A moment hierarchy for spins 3/2 on a polyhedron of 12 triangles, 6 pentagons and 2 hexagons

All 21 sites have spin s = 3/2. H = Σ J Sᵢ·Sⱼ over 39 bonds:
J = 1 on the path 1–2–…–21, 1–6, 1–7, 2–9, 3–9, 4–11, 5–11, 7–12, 7–13, 8–13, 8–21, 9–21, 10–17, 10–21, 11–17, 12–17, 13–15, 14–20, 16–18, 19–21
It has 4.4×10¹² states and 12 site symmetries. Enclose its ground-state energy E₀.

Bounds are rounded outwards (lower ones down, upper ones up). Gaps and percentages come from the printed bounds.

Luttinger–Tisza. As a matrix, J + diag(μ) ⪰ 0 for μ = 2 on {1…7,9,11,13…21} and 3.2 on {8,10,12}. Then H + ½Σ μSᵢ² is a sum of squares, and E₀ ≥ −½Σ μ s(s+1) = −½(18×2×3.75 + 3×3.2×3.75) ≥ −85.500. With s² instead, unentangled states have ⟨H⟩ ≥ −51.300.

Or split H into solvable pieces and their symmetry images, and add up the minima. S(A) sums the spins on the sites A:
  0.5 S₈·S(7,9,13,21) ≥ −0.5×(3/2)×(6 + 1) = −5.25; likewise S₁₀·S(9,11,17,21) and S₁₂·S(7,11,13,17)
  0.5 S(1,6,7)² ≥ 0.5×(1/2)×(3/2) = 0.375; likewise S(2,3,9)², S(4,5,11)², S(13,14,15)², S(16,17,18)² and S(19,20,21)²
  0.25 S(7,8,13)² ≥ 0.25×(1/2)×(3/2) = 0.1875; likewise S(7,12,13)², S(8,9,21)², S(9,10,21)², S(10,11,17)² and S(11,12,17)²
  S₁·S₂ ≥ −(3/2)×(3/2 + 1) = −3.75; likewise S₃·S₄, S₅·S₆, S₁₄·S₂₀, S₁₅·S₁₆ and S₁₈·S₁₉
Pairs in several pieces get their full J: 2×0.5 = 1 on 7–8, 7–13 (and pairs equivalent by symmetry). Subtract the squares' s(s+1) terms, 13.5×3.75 = 50.625. So E₀ ≥ −3×5.25 + 6×0.375 + 6×0.1875 − 6×3.75 − 50.625 = −85.5. Luttinger–Tisza's optimum would make 0.5 S₈·S(7,9,13,21) ≈ −6.00, below its minimum.

Matrix-product states of spin 1/2 keeping 10, 30, 100 and 300 multiplets (42 s) certify E₀ ≤ −62.387, −63.490, −63.797 and −63.852. From below, minimize ⟨H⟩ over moments that obey ⟨O†O⟩ ≥ 0 for O in a growing span of operators, and two commutator conditions that any ground state meets. Quadratics are Sᵢ·Sⱼ, Sᵢ×Sⱼ and the symmetric traceless tensors SᵢᵃSⱼᵇ (also with i = j). Gaps are relative to the best trial energy, −63.852:
  the identity and the 21 spins, which is Luttinger–Tisza with the best μ (24 moments, <0.1 s): E₀ ≥ −85.500, gap 34%
  + quadratics on the 39 bonds (308 moments, 0.2 s): E₀ ≥ −68.288, gap 6.9%
  + quadratics on 114 pairs within distance 2 (1327 moments, 3 s): E₀ ≥ −67.555, gap 5.8%
  + quadratics on all 210 pairs (1968 moments, 12 s): E₀ ≥ −67.130, gap 5.1%
  + ⟨[H, Sᵢ·Sⱼ×Sₖ]⟩ = 0 (1968 moments, 13 s): E₀ ≥ −66.977, gap 4.9%
  + ⟨[O†, [H, O]]⟩ ≥ 0 (1968 moments, 36 s): E₀ ≥ −66.578, gap 4.3%
So −3.1704 ≤ E₀/21 ≤ −3.0405. Entanglement gains at least −51.3 + 63.852 = 12.552, and the enclosure's width, 2.726, is 22% of that.

The quadratics gain 18.37 in reaching −67.130. That bound falls to −68.922 (10% of the gain lost) without Sᵢ·Sⱼ, falls to −79.677 (68% of the gain lost) without Sᵢ×Sⱼ and falls to −67.188 (under 1% of the gain lost) without the tensors.

Uncertified mean ⟨Sᵢ·Sⱼ⟩ in the last relaxation (trial state in brackets), for 81 of the 210 pairs:
  distance 1: −2.86 (−2.60) on 6 pairs like 1–2, −1.97 (−2.02) on 6 pairs like 1–6, −1.13 (−1.08) on 12 pairs like 1–7, −2.05 (−2.16) on 12 pairs like 7–8, 0.17 (0.89) on 3 pairs like 7–13
  distance 2: 1.53 (1.65) on 12 pairs like 1–3, 0.32 (0.40) on 12 pairs like 1–8
  distance 3: −1.37 (−1.43) on 6 pairs like 1–4
  distance 4: 0.21 (0.11) on 12 pairs like 1–16
The pieces' gap of 34% arises as the trial state's unrounded correlations give 0.5 S₈·S(7,9,13,21) ≈ −4.32 against −5.25, 0.5 S(1,6,7)² ≈ 1.5 against 0.375, 0.25 S(7,8,13)² ≈ 1.10 against 0.1875 and S₁·S₂ ≈ −2.6 against −3.75.

With ⟨H⟩ at most the trial energy, quadratics and commutators certify that in any ground state ⟨Sᵢ·Sⱼ⟩, averaged over the 3 pairs like 7–13, is in [−1.93, 2.16], which leaves its sign open. Likewise S(S+1) ≤ 25.2, so the total spin is at most 9/2.